Weighted cluster bounds for the attractive Hubbard model on the chain at n = 3/4

Spin-½ electrons move on an infinite one-dimensional lattice. The bonds are j–(j+1). Each site has two bonds.

  H = −Σ_bonds t T_ij + Σ_sites U d_i,

with T_ij = Σ_σ (c†_iσ c_jσ + h.c.), n_i = n_i↑ + n_i↓ and d_i = n_i↑ n_i↓. Here t = 1 and U = −4. There are n = 3/4 electrons per site, and e is the ground-state energy per site. How well do clusters of 2 to 8 sites, and stars, bound e from below?

Bounds are rounded outwards (lower ones down, upper ones up), and levels are rounded down unless marked “about”. Unless stated otherwise, gaps and percentages come from the printed numbers.

Single bonds. Sharing each site's terms equally among its bonds writes H as a sum of two-site operators h.
  1 per cell: h = −T_12 − 2(d_1 + d_2). Its covalent and even ionic singlets form [[0, −2], [−2, −2]]. With N = 0 to 4 electrons the lowest levels are 0, −1, −1 − √5 ≥ −3.2361, −3 and −4.
A bond holds N = 3/2 on average, and the cheapest mixture has N = 0 and 2, with weights 1/4 and 3/4, so e ≥ 1/4 × (0) + 3/4 × (−3.2361) ≥ −2.4271.

Stars. Give each site its own terms, with μ = −2.1, and half of each of its bonds. Its neighbours then enter through a single orbital 2, with hopping ½√(Σt²).
  Σt² = 2 × 1², so h = −√0.5 T_12 − 4 d_1 + 2.1 n_1, with lowest levels 0, 1.05 − 0.05√641 ≥ −0.2159, −0.6427, 1.15 − 0.05√561 ≥ −0.0343 and 0.2 for N = 0 to 4.
So e ≥ −0.6427 − 2.1 × 0.75 = −2.2177.

Upper bounds come from trial states. Uncorrelated sites, filled at random so as to minimize just the on-site terms, have energy −1.5. A BCS state (on-site pair amplitudes up to 0.38) gives e ≤ −1.9354. Matrix-product states of bond dimension 16, 40 and 100 give e ≤ −2.0209, −2.0225 and −2.0226. A gap is the distance from a lower bound to −2.0226, relative to the energy −1.5 + 2.0226 = 0.5226 gained over the uncorrelated sites.

Anderson's clusters. Averaging a ground state over the lattice's symmetries keeps its energy and gives equivalent terms equal means. So if a cluster operator h has the same total coefficient, for each type of term, as one cell of H − μ Σ n_i, then e − 0.75μ = ⟨h⟩, which is at least the lowest level λ of h over all sectors of particle number and Sᶻ. Each bound has its own best μ, and a cluster's means refer to a mixture of the lowest states of h with the right density. The table gives the lower bound on e when each total is shared equally, and when the shares are optimized.
row | sites | bonds | largest sector | equal weights | optimized | gap | seconds
(a) | 0 1 2 | 2 | 9 | −2.2932 | −2.1914 | 32% | <0.1
(b) | 0 1 2 3 | 3 | 36 | −2.1747 | −2.0912 | 13% | <0.1
(c) | 0 1 2 3 4 | 4 | 100 | −2.1659 | −2.0710 | 9.3% | 0.1
(d) | 0 1 2 3 4 5 | 5 | 400 | −2.1301 | −2.0502 | 5.3% | 0.4
(e) | 0 1 2 3 4 5 6 | 6 | 1225 | −2.1121 | −2.0408 | 3.5% | 1
(f) | 0 1 2 3 4 5 6 7 | 7 | 4900 | −2.1121 | −2.0380 | 2.9% | 9
Optimized, (b) with 4 sites beats every equal-weight row.

Number the sites as listed, from 1. Row (a) has bonds 12 23. Its optimized weights, at μ = −2.25, round to
  h = −(T_12 + T_23)/2 − 0.84(d_1 + d_3)/2 − 3.16 d_2 + 0.47(n_1 + n_3)/2 + 1.78 n_2.
With 0, 1, 2, … electrons the lowest levels are about 0.00, −0.04, −0.505, −0.37, −0.498, 0.36, 0.50. The proved minimum gives e ≥ −0.5048 − 2.25 × 0.75 = −2.1923. A separate certificate, not shown, has less rounded coefficients, and its own minimum over all particle numbers gives −2.1914.

Row (c) has bonds 12 23 34 45. Its optimized weights, at μ = −2.52, round to
  h = −0.29(T_12 + T_45)/2 − 0.71(T_23 + T_34)/2 − 0.12(d_1 + d_5)/2 − 2.19(d_2 + d_4)/2 − 1.69 d_3 + 0.15(n_1 + n_5)/2 + 1.35(n_2 + n_4)/2 + 1.02 n_3.
The levels are about 0.00, 0.02, −0.181, −0.149, −0.181, −0.11, −0.08, 0.18, 0.26, 0.93, 1.04. The proved minimum gives e ≥ −0.1811 − 2.52 × 0.75 = −2.0711. A separate certificate with less rounded coefficients gives −2.0710.

Row (d) has bonds 12 23 34 45 56. Its optimized weights, at μ = −2.38, round to
  h = −0.18(T_12 + T_56)/2 − 0.5(T_23 + T_45)/2 − 0.32 T_34 − 0.01(d_1 + d_6)/2 − 1.44(d_2 + d_5)/2 − 2.55(d_3 + d_4)/2 + 0.03(n_1 + n_6)/2 + 0.85(n_2 + n_5)/2 + 1.5(n_3 + n_4)/2.
The levels are about 0.00, −0.01, −0.21, −0.218, −0.267, −0.259, −0.261, −0.19, −0.16, 0.09, 0.14, 0.69, 0.76. The proved minimum gives e ≥ −0.2666 − 2.38 × 0.75 = −2.0516. A separate certificate with less rounded coefficients gives −2.0502.

Row (e) has bonds 12 23 34 45 56 67. In its certificate, at μ = −2.433, h is the sum over rows of the coefficient times the average of the operators.
operators | equal share | mean at equal shares (uncertified) | optimized coefficient, rounded
T_ij, total −1:
  T_12, T_67 | 1/3 | 1.07 | −0.124
  T_23, T_56 | 1/3 | 1.00 | −0.353
  T_34, T_45 | 1/3 | 0.93 | −0.523
d_i, total −4:
  d_1, d_7 | 2/7 | 0.17 | 0.003
  d_2, d_6 | 2/7 | 0.41 | −0.966
  d_3, d_5 | 2/7 | 0.22 | −1.889
  d_4 | 1/7 | 0.35 | −1.148
n_i, total 2.433:
  n_1, n_7 | 2/7 | 0.47 | 0.027
  n_2, n_6 | 2/7 | 1.05 | 0.586
  n_3, n_5 | 2/7 | 0.66 | 1.134
  n_4 | 1/7 | 0.90 | 0.686
The levels are about 0.00, −0.004, −0.17, −0.169, −0.216, −0.212, −0.216, −0.186, −0.168, −0.06, −0.02, 0.25, 0.30, 0.80, 0.87. The proved minimum gives e ≥ −0.2160 − 2.433 × 0.75 ≥ −2.0408. Equal weights let ⟨n_2⟩ exceed ⟨n_1⟩ by 0.58, and the optimum brings both to about 0.75.

Reweighting (e) gains 0.0713, or 80% of its gap at equal weights. By the unrounded bounds of separate runs, reweighting only n_i gives 20% of that gain, only d_i gives 15% and only T_ij gives 2%. Reweighting all but n_i gives 17%, all but d_i gives 25% and all but T_ij gives 53%.

The gap 0.0182 of (e) splits among the terms of H by the difference of their uncertified means:
term | coefficient per site | mean in the bound | in the best trial state | part of the gap
T_ij | −1 | 0.93376 | 0.89049 | 0.0433
d_i | −4 | 0.27674 | 0.28305 | −0.0252
These approximate parts add up to 0.0181.

Result: −2.0380 ≤ e ≤ −2.0226, a gap of 2.9%. The lower bound comes from row (f), by a separate certificate that is not shown. The best mean-field energy found, −1.9354, is too high by 0.0872 to 0.1026.